Bounds on the strength of the ¹Ag → ¹B₁u line of tetrafluoroethylene

Tetrafluoroethylene, C₂F₄, has the SMILES FC(F)=C(F)F, whose order numbers its heavy atoms. It is held planar, with these (y, z) in Å and their images under y → −y and z → −z: F1 (1.11, 1.39), C2 (0, 0.66). Ĥ is the Coulomb Hamiltonian of 36 electrons (12 more are frozen) in 20 orbitals: 3ag² 3b₁u² 2b₂u² 2b₃g² 4ag² 4b₁u² 5ag² 3b₂u² 1b₃u² 3b₃g² 1b₂g² 5b₁u² 1b₁g² 1au² 4b₂u² 4b₃g² 6ag² 2b₃u² of Hartree–Fock (RHF) in cc-pVDZ, and the lowest 2 of the 6 virtual combinations closest to the STO-3G space. Its rounded integrals define a finite-basis problem, not the continuum one. Energies are in mEh, with totals counted from E(RHF) = −473.439 Eh. The Fock levels are 3ag −1726, 3b₁u −1711, 2b₂u −1666, 2b₃g −1656, 4ag −1106, 4b₁u −914, 5ag −859, 3b₂u −838, 1b₃u −799, 3b₃g −783, 1b₂g −758, 5b₁u −734, 1b₁g −712, 1au −706, 4b₂u −690, 4b₃g −676, 6ag −673, 2b₃u −406, 2b₂g 228 and 5b₂u 353. Percentages are uncertified weights of vectors in excitations i → a of the RHF determinant (only the largest are listed). The active orbitals are then relaxed to minimize the mean energy of the two states below (CASSCF), and keep their names.

ψ₀ is the lowest of 1790 ¹Ag states and ψ₁ the lowest of 1690 ¹B₁u states (in D₂h), ω above it. Bound T = |⟨ψ₁|Σz|ψ₀⟩|, with the sum over electrons, in bohr, and this component's oscillator strength f = ⅔ωT² (ω in Eh), given sharp floors under the next level of each symmetry. The trial pairs φ₀, φ₁ start from the determinant with RHF's occupations and its best combination of single excitations (rank 0/1), and are improved by the Ritz method in their Krylov spaces. Bounds are rounded outwards. Widths are taken from the printed bounds; other table entries, intermediate steps and diagnostics use unrounded values.

As an exception, the bounds on f come from the printed ones on T and ω. The sines s₀ and s₁ and the margin e are rounded up, and the percentage after “at least” down.

ψ₁ is 97% 2b₃u → 2b₂g. The second levels, rounded down and proved by untimed Cholesky factorizations, are β = 581 for ¹Ag (79% 2b₃u² → 2b₂g²) and 624 for ¹B₁u (91% 4b₃g → 5b₂u). Filling the highest eigenvalues of z in these orbitals, 3.2, 3.19, 2.63, 2.6, 2.51, 2.48, 2, 1.98, 1.23, 0, 0, −1.23, −1.98, −2, −2.48, −2.51, −2.6 and −2.63, with 36 electrons gives ‖Σz‖ ≤ 12.8.

A trial state with mean energy E and spread σ is within an angle tan θ ≤ σ/(β − E) of its target; call the resulting sines s₀ and s₁. Let t = |⟨φ₁|Σz|φ₀⟩|, and let Δ_j = √(‖Σz φ_j‖² − t²) be the size of whatever else the operator makes of φ_j. Splitting each ψ along and across its φ, Cauchy–Schwarz puts T within e = s₁Δ₀ + s₀Δ₁ + s₀s₁‖Σz‖ of t cos θ₀ cos θ₁.

At Krylov 4, tan θ₀ ≤ 61.13/(581 + 34.54) and tan θ₁ ≤ 29.93/(624 − 366.61), so s₀ = 0.0989 and s₁ = 0.116. There t = 1.593, Δ₀ = 1.30 (84% 3b₃g → 5b₂u and 5.6% 4b₃g → 5b₂u) and Δ₁ = 2.64 (64% 2b₃u² → 2b₂g² and 16% 3b₃g 2b₃u → 2b₂g 5b₂u). So e = 0.116×1.30 + 0.0989×2.64 + 0.0989×0.116×12.8 ≈ 0.56, and T lies between 0.9884×1.593 − e and 1.593 + e, in [1.0, 2.2]. Temple's corrections σ²/(β − E) are 6.07 and 3.48, which put ω in [397.6, 407.3] about E₁ − E₀ = 401.15.
trial pair | dimensions | ms | t | Δ₀ | Δ₁ | s₀ | s₁ | T | ω | f
rank 0/1 | 1/5 | 0.3 | 1.867 | 1.32 | 2.48 | 0.359 | 0.699 | [0, 6.9] | [171, 478] | [0, 16]
Krylov 2 | 2/2 | 7 | 1.758 | 1.30 | 2.53 | 0.194 | 0.346 | [0, 3.6] | [360, 419] | [0, 3.7]
Krylov 4 | 4/4 | 12 | 1.593 | 1.30 | 2.64 | 0.0989 | 0.116 | [1.0, 2.2] | [397.6, 407.3] | [0.2, 1.4]
Krylov 6 | 6/6 | 16 | 1.551 | 1.30 | 2.67 | 0.0283 | 0.0640 | [1.36, 1.74] | [400.7, 402.4] | [0.49, 0.82]
Krylov 8 | 8/8 | 20 | 1.540 | 1.30 | 2.68 | 0.00919 | 0.0428 | [1.45, 1.63] | [401.27, 401.80] | [0.56, 0.72]
Krylov 12 | 12/12 | 28 | 1.536 | 1.30 | 2.68 | 0.000569 | 0.00747 | [1.524, 1.548] | [401.658, 401.674] | [0.621, 0.642]
Krylov 16 | 16/16 | 37 | 1.536 | 1.30 | 2.68 | 6.56×10⁻⁵ | 0.00112 | [1.5340, 1.5373] | [401.670, 401.671] | [0.6301, 0.6329]
Krylov 24 | 24/24 | 54 | 1.536 | 1.30 | 2.68 | 5.66×10⁻⁷ | 2.76×10⁻⁵ | [1.535482, 1.535558] | [401.670, 401.671] | [0.631346, 0.631411]

At Krylov 16, 89% of e comes from the upper state's angle alone; the upper state is 258 below its β, and the lower one 617. At Krylov 24, where one trial state is all but exact, T's interval, of first order in the errors, is 0.0049% of its middle wide, while ω's, of second order, is 0.00025%. This space has no diffuse or outer correlating orbitals, so the real line can lie far from the model's. The starting pair gives f = 0.911, at least 44% too high.